Which solvable potential comes closest to a potential that changes its power in two dimensions?

In the continuum in two dimensions, H = −∇² + V(r) (ħ = 1, mass ½), with V(r) = 4(1 + r²)^(3/2). With n radial nodes, bound the levels (n = 0, m = 0), (n = 1, m = 0), (n = 0, |m| = 2) and (n = 1, |m| = 1) by pointwise comparison with solvable potentials. Errors, in brackets, are relative to the kinetic energy.

Bounds are rounded outwards (lower ones down, upper ones up). Errors and the gap come from the printed numbers.

Let U be V plus the centrifugal term. If U − W ≥ c everywhere, min–max puts each level above c plus W's level, and U − W ≤ c puts it below. Each c is proved in interval arithmetic, for rounded parameters. Only some of the forms tried are listed. On each side the last is the best, leaving aside any that barely improves on a simpler one. Errors are measured from the middle of the node count's interval.

For n = 0, m = 0, U = 4(1 + r²)^(3/2) − 0.25/r², and a validated node count gives 9.274 < E < 9.275, with a kinetic energy near 2.79.
- The oscillator form, W = s(s − 1)/r² + b²r², has the level b(4n + 2s + 1). With s = 0.5 and b = 2.65: W = −0.25/r² + 7.0225r² and U − W ≥ 3.815, tightest at r ≈ 0.61. Adding 2.65·2 ≈ 5.300 gives E ≥ 9.11 (5.9%).
- From below, the search found no gain from moving s away from 0.5 in the oscillator form.
- The trigonometric Rosen–Morse form, W = s(s − 1)α²/sin²(αr) − bα cot(αr), has the level −b²/(2n + 2s)² + α²(n + s)² inside a wall at π/α. With α = 2.2, s = 1.06 and b = 2.17: W = 0.307824/sin²(2.2r) − 4.774 cot(2.2r) and U − W ≤ 7.118, tightest at r ≈ 0.29 and 1.0. Adding 2.332² − (2.17/2.12)² ≈ 4.390 gives E ≤ 11.51 (80%).
The gap is 86%. This is how far the two best curves lie from U:
r | 0.086 | 0.24 | 0.5 | 0.83 | 1.2
probability inside r | 2% | 15% | 50% | 85% | 98%
oscillator, below | 0.18 | 0.13 | 0.02 | 0.13 | 1.32
trigonometric Rosen–Morse, above | 20.65 | 0.14 | 0.49 | 0.28 | 2.08

For n = 1, m = 0, U = 4(1 + r²)^(3/2) − 0.25/r², and a validated node count gives 20.898 < E < 20.899, with a kinetic energy near 9.23.
- Oscillator, with s = 0.5 and b = 2.92: W = −0.25/r² + 8.5264r² and U − W ≥ 2.786, tightest at r ≈ 1.0. Adding 2.92·6 ≈ 17.520 gives E ≥ 20.30 (6.5%).
- Trigonometric Rosen–Morse, with α = 1.7, s = 1.26 and b = 4.24: W = 0.946764/sin²(1.7r) − 7.208 cot(1.7r) and U − W ≤ 10.779, tightest at r ≈ 0.27 and 1.4. Adding 3.842² − (4.24/4.52)² ≈ 13.88102 gives E ≤ 24.67 (41%).

For n = 0, |m| = 2, U = 4(1 + r²)^(3/2) + 3.75/r², and a validated node count gives 20.644 < E < 20.645, with a kinetic energy near 9.02.
- Oscillator, with s = 2.5 and b = 2.92: W = 3.75/r² + 8.5264r² and U − W ≥ 2.786, tightest at r ≈ 1.0. Adding 2.92·6 ≈ 17.520 gives E ≥ 20.30 (3.8%).
- Trigonometric Rosen–Morse, with α = 1.4, s = 2.99 and b = 7.32: W = 11.662196/sin²(1.4r) − 10.248 cot(1.4r) and U − W ≤ 4.924, tightest at r ≈ 0.63 and 1.2. Adding 4.186² − (7.32/5.98)² ≈ 16.024 gives E ≤ 20.95 (3.4%).

For n = 1, |m| = 1, U = 4(1 + r²)^(3/2) + 0.75/r², and a validated node count gives 27.091 < E < 27.092, with a kinetic energy near 12.7.
- Oscillator, with s = 1.5 and b = 3.02: W = 0.75/r² + 9.1204r² and U − W ≥ 2.095, tightest at r ≈ 1.1. Adding 3.02·8 ≈ 24.160 gives E ≥ 26.25 (6.6%).
- Trigonometric Rosen–Morse, with α = 1.5, s = 1.98 and b = 6.15: W = 4.3659/sin²(1.5r) − 9.225 cot(1.5r) and U − W ≤ 9.51, tightest at r ≈ 0.38 and 1.4. Adding 4.47² − (6.15/5.96)² ≈ 18.92 gives E ≤ 28.5 (11%).

By these comparisons, the step from (n = 0, |m| = 2) up to (n = 1, m = 0) is between −0.7 and 4.4, which leaves their order open.